Slowest relaxation of a stirred mixture of 5 species

N particles react by
2A ⇌ A + B, k = 3 forward, 1 back
2A ⇌ A + C, k = 3 forward, 1 back
A + B ⇌ 2B, k = 3 forward, 1 back
A + B ⇌ B + C, k = 6 forward, 2 back
A + D ⇌ C + D, k = 3 forward, 1 back
A + D ⇌ C + E, k = 3 forward, 1 back
B + D ⇌ C + D, k = 2 forward, 2 back
2D ⇌ 2E, k = 1 forward, 1 back
at rates k·nn′/N, or k·n(n − 1)/N for like reactants. Bound the master equation's least nonzero decay rate Δ, over all compositions, as N → ∞.

All bounds are rounded outwards (lower ones down, upper ones up). The percentage width comes from the printed bounds.

Write dp/dt = −Hp/N. Detailed balance holds at A:B:C:D:E = 1:3:3:2:2, so H is similar to a sum of positive terms hᵢⱼ, one for each pair of particles. It conserves n(D) + n(E). Two particles: H = [[12,−1,−1,0,0], [−6,10,0,−2,−2], [−6,0,1,0,0], [0,−3,0,2,0], [0,−6,0,0,2]] on AA,AB,AC,BB,BC; H = [[6,0,−1,−1], [0,2,−2,0], [−3,−2,3,0], [−3,0,0,1]] on AD,BD,CD,CE; H = [[2,−2], [−2,2]] on DD,EE; and H = 0 on any other pair. So a pair term has norm at most 14.447.

Upper bounds. The fractions obey a′ = −6a² − 8ab + ac − 6ad + b² + 2bc + cd + ce, b′ = 3a² + 2ab − b² − 2bd + 2cd, c′ = 3a² + 6ab − ac + 6ad − 2bc + 2bd − 3cd − ce, d′ = −3ad + ce − 2d² + 2e², e′ = 3ad − ce + 2d² − 2e². Near an equilibrium, linear observables are eigenfunctions up to an error of order 1/√N, so each nonzero eigenvalue x of the linearized dynamics is at least Δ. Among the species present, its matrix is minus the Jacobian. For absent species it is instead minus the rate matrix of one such particle in that background, which counts as lost when a reaction leaves two of them. A search for equilibria with low x gave these examples. By composition A:B:C:D:E,
0:0:1:0:0 has [[1,0,0,0,0], [0,2,0,0,0], [0,0,0,0,0], [0,0,0,3,0], [0,0,0,0,1]], x(x − 1)²(x − 2)(x − 3) = 0, so Δ ≤ 1.
0:0:0:1:1 has [[3,0,−1,0,0], [0,1,−1,0,0], [−3,−1,2,0,0], [0,0,0,2,−2], [0,0,0,−2,2]], x²(x − 4)(x² − 6x + 7) = 0, so Δ ≤ 3 − √2 ≤ 1.586.
1:3:3:0:0 has [[33,−4,−7,0,0], [−12,4,0,0,0], [−21,0,7,0,0], [0,0,0,3,−3], [0,0,0,−3,3]]/7, x²(7x − 6)(7x² − 44x + 28) = 0, so Δ ≤ (22 − 12√2)/7 ≤ 0.7185.
3:9:9:1:1 has [[105,−12,−23,9,−9], [−36,14,−2,0,0], [−69,−2,25,−9,9], [3,0,−1,13,−13], [−3,0,1,−13,13]]/23, x²(12167x³ − 89930x² + 140162x − 61208) = 0, so Δ ≤ 0.8221.
1:3:3:2:2 has [[45,−4,−11,3,−3], [−12,8,−4,0,0], [−33,−4,15,−3,3], [6,0,−2,11,−11], [−6,0,2,−11,11]]/11, x²(1331x³ − 10890x² + 23936x − 15344) = 0, so Δ ≤ 1.201.
1:3:3:4:4 has [[57,−4,−15,3,−3], [−12,12,−8,0,0], [−45,−8,23,−3,3], [12,0,−4,19,−19], [−12,0,4,−19,19]]/15, x²(3375x³ − 29250x² + 73260x − 54376) = 0, so Δ ≤ 1.390.

Lower bounds. H² sums products of pair terms that coincide (≥ 0), share one particle (T) or are disjoint (R ≥ 0). If T + tR ≥ κH for n particles and some fixed t, averaging over the n-subsets of N particles gives T + tR(n − 3)/(N − 3) ≥ κH(N − 2)/(n − 2). For large N the left side is at most H², so Δ ≥ κ/(n − 2). For n = 3, κ is the least generalized eigenvalue away from the zero mode. On the classes of connected states on which H acts, leaving out repeated spectra:
AAA,AAB,AAC,ABB,ABC,ACC,BBB,BBC,BCC: H = [[36,−2,−2,0,0,0,0,0,0], [−18,32,0,−4,−3,0,0,0,0], [−18,0,14,0,−1,−2,0,0,0], [0,−12,0,22,0,0,−6,−4,0], [0,−18,−6,0,13,0,0,−2,−4], [0,0,−6,0,0,2,0,0,0], [0,0,0,−6,0,0,6,0,0], [0,0,0,−12,−3,0,0,6,0], [0,0,0,0,−6,0,0,0,4]], T = [[900,−92,−74,6,6,4,0,0,0], [−828,758,42,−148,−98,0,18,18,12], [−666,42,80,0,−5,−6,0,0,0], [162,−444,0,358,36,0,−96,−64,0], [324,−588,−30,72,112,0,0,−14,−20], [108,0,−18,0,0,2,0,0,0], [0,54,0,−96,0,0,42,12,0], [0,162,0,−192,−21,0,36,48,0], [0,108,0,0,−30,0,0,0,8]], κ = 0.03488
the 12 states connected to AAD: κ = −3.092
ADD,ADE,AEE,BDD,BDE,BEE,CDD,CDE,CEE: H = [[14,0,−2,0,0,0,−2,−1,0], [0,6,0,0,0,0,0,−1,−2], [−2,0,2,0,0,0,0,0,0], [0,0,0,6,0,−2,−4,0,0], [0,0,0,0,2,0,0,−2,0], [0,0,0,−2,0,2,0,0,0], [−6,0,0,−4,0,0,8,0,−2], [−6,−3,0,0,−2,0,0,4,0], [0,−3,0,0,0,0,−2,0,4]], T = [[126,3,−24,4,2,0,−26,−11,4], [6,3,0,0,0,0,4,−1,−6], [−24,0,0,0,0,0,4,2,0], [12,0,0,32,0,−8,−36,0,8], [12,0,0,0,0,0,0,−2,0], [0,0,0,−8,0,0,8,0,0], [−78,6,12,−36,0,8,56,3,−16], [−66,−3,12,0,−2,0,6,9,0], [12,−9,0,8,0,0,−16,0,10]], 5κ⁸ − 68κ⁷ + 65κ⁶ + 1304κ⁵ − 804κ⁴ − 5326κ³ + 2208κ² + 3680κ + 768 = 0, κ = −2.995
DDD,DEE: H = [[6,−2], [−6,2]], T = [[24,−8], [−24,8]], κ = 4
That proves nothing.
For n = 4, t = 1, κ is the least generalized eigenvalue away from the zero mode. On the classes of connected states on which H acts:
the 14 states connected to AAAA: κ = 0.1624
the 20 states connected to AAAD: κ = −2.352
the 18 states connected to AADD: κ = −1.439
the 12 states connected to ADDD: κ = −1.136
DDDD,DDEE,EEEE: H = [[12,−2,0], [−12,4,−12], [0,−2,12]], T + R = [[120,−24,24], [−144,48,−144], [24,−24,120]], (κ − 8)(κ − 12) = 0, κ = 8
DDDE,DEEE: H = [[6,−6], [−6,6]], T + R = [[48,−48], [−48,48]], κ = 8
That proves nothing.

Lower bounds on Δ as n grows. Knabe's version uses only the n-particle gap ε and the pair term's norm, and the other columns are κ/(n − 2):
n | largest matrix | gap ε of H ≥ | Knabe (ε − 14.447)/(n − 2) | t = 0 | t = 1 | t = 100 | seconds
3 | 12 | 0.6467 | none | fails (≈ −3.1) | fails (≈ −3.1) | fails (≈ −3.1) | 0.03
4 | 20 | 1.086 | none | fails (≈ −1.3) | fails (≈ −1.2) | fails (≈ −0.79) | 0.05
5 | 30 | 1.478 | none | fails (≈ −0.67) | fails (≈ −0.52) | fails (≈ −0.020) | 0.05
7 | 63 | 2.248 | none | fails (≈ −0.17) | 0.0101 | 0.378 | 0.1
10 | 144 | 3.397 | none | 0.0738 | 0.291 | 0.380 | 0.5
15 | 396 | 5.309 | none | 0.119 | 0.330 | 0.380 | 4

So 0.380 ≤ Δ ≤ 0.7185, a width of 47% of the upper bound. A worst state (uncertified) at n = 15, t = 100 has mean composition ≈0:4.8:1.8:46.7:46.7%, against 14:43:43:0:0% for the best equilibrium above.